Exactly solvable pieces for the spin-1 Heisenberg model on the triangular kagome lattice, J = (3/4, 1)

Spins 1 sit on the infinite triangular kagome lattice (a kagome lattice with a small triangle set into each triangle). Its 2D cell has nine sites (A1 to A3, B1 to B6), and B5(0,−1) is B5 shifted by (0,−1) cells. Each cell's 18 bonds form two symmetry classes:
class 1, J₁ = 3/4: A1–B1, A1–B3, A1–B5(0,−1), A1–B6(0,−1), A2–B1, A2–B2, A2–B4, A2–B5, A3–B2, A3–B3, A3–B4(−1,0), A3–B6(−1,0) (making a connected net)
class 2, J₂ = 1: B1–B2, B1–B3, B2–B3, B4–B5, B4–B6, B5–B6 (making triangles)
H = Σ J Sᵢ·Sⱼ counts each bond once, with ħ = 1. Bound the ground-state energy per site, e.

Decimal bounds are rounded outwards (lower ones down, upper ones up). Gaps and percentages come from the printed numbers.

Let cₖ be the mean of ⟨S·S⟩ over class k. The classes have 4/3 and 2/3 bonds per site, so e = c₁ + (2/3)c₂. An operator inequality on a small piece, averaged over its symmetry copies, constrains c₁ and c₂ in any state. Minimizing e under such constraints gives a lower bound. A piece's sites are numbered as listed, and a sum of spins shares its letter with its quantum number.

Single bonds allow −2 ≤ c₁, c₂ ≤ 1, so e ≥ −10/3, with the optimum c = (−2, −2).

Stars.
(a) On the four-arm star {A1, B1, B3, B5(0,−1), B6(0,−1)}, K = S₂+S₃+S₄+S₅ and T = S₁+K give S₁·K = (1/2)T(T+1) − (1/2)K(K+1) − 1, with minimum −5 at (K, T) = (4, 3) (next −4 at (3, 2), then −3 at (2, 1)). Its four bonds of class 1 give 4c₁ ≥ −5, which the last optimum's −8 violates.
(b) The four-arm star {B1, A1, A2, B2, B3} has the levels of (a). Its bonds 1–2, 1–3 (class 1) and 1–4, 1–5 (class 2) give 2c₁ + 2c₂ ≥ −5, which the last optimum's −8 violates.
By (a) and (b), e = (1/12)(4c₁) + (1/3)(2c₁ + 2c₂) ≥ −5/12 − 5/3 = −25/12, now at c = (−5/4, −5/4).

Simplices.
(c) On the triangle {A2, B1, B2}, T = S₁+S₂+S₃ gives S₁·S₂ + S₁·S₃ + S₂·S₃ = (1/2)T(T+1) − 3, with minimum −3 at T = 0 (next −2 at 1, then 0 at 2). Its bonds 1–2, 1–3 (class 1) and 2–3 (class 2) give 2c₁ + c₂ ≥ −3, which the last optimum's −15/4 violates.
(d) The triangle {B1, B2, B3} has the levels of (c). Its three bonds of class 2 give 3c₂ ≥ −3, which the last optimum's −15/4 violates.
By (c) and (d), e = (1/2)(2c₁ + c₂) + (1/18)(3c₂) ≥ −3/2 − 1/6 = −5/3, now at c = (−1, −1).

Complete multipartite pieces gain nothing, as c = (−1, −1) still satisfies the one inequality kept for these pieces: 2c₁ + 2c₂ ≥ −6, from equal weights on the square {A1, B2, B1, B3} (opposite corners first).

Pieces with weighted inner bonds.
(e) On the bow tie {B1, A1, B3, A2, B2}, K = S₂+S₃, L = S₄+S₅, M = K+L and T = S₁+M give 2S₁·M + S₄·S₅ + S₂·S₃ = T(T+1) − M(M+1) + (1/2)L(L+1) + (1/2)K(K+1) − 6, with minimum −8 at (K, L, M, T) = (1, 1, 2, 1), (1, 2, 3, 2) and (2, 2, 4, 3) (next −7 at (0, 1, 1, 0) and (0, 2, 2, 1)), up to swapping like groups of sites. Its bonds 1–2, 1–4, 2–3, 4–5 (class 1) and 1–3, 1–5 (class 2), counted with their weights, give 6c₁ + 4c₂ ≥ −8, which the last optimum's −10 violates.
By (e), e = (1/6)(6c₁ + 4c₂) ≥ −4/3, now at c = (−4/5, −4/5).

Trial states give upper bounds.
Point the spins in a plane, with A1 at 0°, A2 at 120°, A3 at 240°, B1 at 240°, B2 at 0°, B3 at 120°, B4 at 0°, B5 at 240°, B6 at 120° in every cell. Then c₁ = cos 120° and c₂ = cos 120°, so e ≤ −5/6 < −0.8333.
Put B2, B3, B5 and B6 down and A1, A2, A3, B1 and B4 up in every cell. Then 8 of 12 and 4 of 6 bonds are antiparallel, so c = (−1/3, −1/3) and e ≤ −5/9 < −0.5555.
On each antiparallel bond, with i up and j down, now apply exp(−2iθ SˣᵢSʸⱼ), and write s = sin θ, u = cos θ. These gates commute, and a partner of spin S shortens a site's mean spin by u^(2S). Summing 2S over a site's partners gives m = 6 (A1, A3, B2, B3, B5, B6) and 4 (A2, B1, B4). With g = uᵐ⁻¹, a gated bond's ⟨S·S⟩ is multiplied by gᵢgⱼ + s(gᵢ + gⱼ), and any other's by u^(2S) for each partner that its ends don't share:
  c₁ = (1/6)u⁴ + (1/6)u⁶ − (1/6)u⁸ − (1/2)u¹⁰ − (1/6)su³ − (7/6)su⁵
  c₂ = (1/3)u⁴ − (2/3)u⁸ − (2/3)su³ − (2/3)su⁵
At s = 0.25, c ≈ (−0.49306, −0.51514) and e ≤ −0.8364.
Or isolate the two-arm star {B3, A1, A3}, the bond {A2, B4} and the bonds {B1, B2} and {B5, B6}, repeated in every cell. Rotation-averaged ground states make all other bonds vanish. On {B3, A1, A3}, K = S₂+S₃ and T = S₁+K give (3/4)S₁·K = (3/8)T(T+1) − (3/8)K(K+1) − 3/4, with minimum −9/4 at (K, T) = (2, 1). So e ≤ (−9/4 − 3/2 − 2 × 2)/9 = −31/36 < −0.8611.

Each row keeps the pieces above it, except in the last column. Gaps run from the exact fractions above to the −31/36 of the product of pieces, relative to its magnitude.
pieces added | inequalities kept for these pieces (the strongest for each left side) | e ≥ | gap | e ≥ from these and single bonds
single bonds | 4 | −3.3334 | 287% | −3.3334
stars | 5 | −2.0834 | 142% | −2.0834
simplices | 2 | −1.6667 | 94% | −1.6667
complete multipartite pieces | 1 | −1.6667 | 94% | −2.6667
pieces with weighted inner bonds | 30 | −1.3334 | 55% | −1.3334
The last column also rests on:
  for complete multipartite pieces, e = (1/3)c₁ + (1/3)(2c₁ + 2c₂) ≥ −2/3 − 2 = −8/3
Of the inequalities kept in all rows together, 32 aren't printed above, as no bound in the table needs them.

So −1.3334 ≤ e ≤ −0.8611. With e ≤ −31/36, single bonds and the lettered inequalities force −1.250 ≤ c₁ ≤ −0.194; −1.000 ≤ c₂ ≤ 0.584.

Varying J₁ alone also uses:
  4c₁ + 7c₂ ≥ −9, from weights 3 (3–4) and 2 (1–3, 1–4, 2–3, 2–4) on the braced square {A1, B2, B1, B3}
  8c₁ + 2c₂ ≥ −8, from weights 2 (1–2, 1–3, 1–4, 1–5) and 1 (2–3, 4–5) on the bow tie {A1, B1, B3, B5(0,−1), B6(0,−1)}
The bound is then a broken line:
J₁ | optimal c | e ≥
0 to 2/7 | (−1/2, −1) | −2/3 − (2/3)J₁
2/7 to 3/4 | (−10/13, −11/13) | −22/39 − (40/39)J₁
3/4 to 2 | (−4/5, −4/5) | −8/15 − (16/15)J₁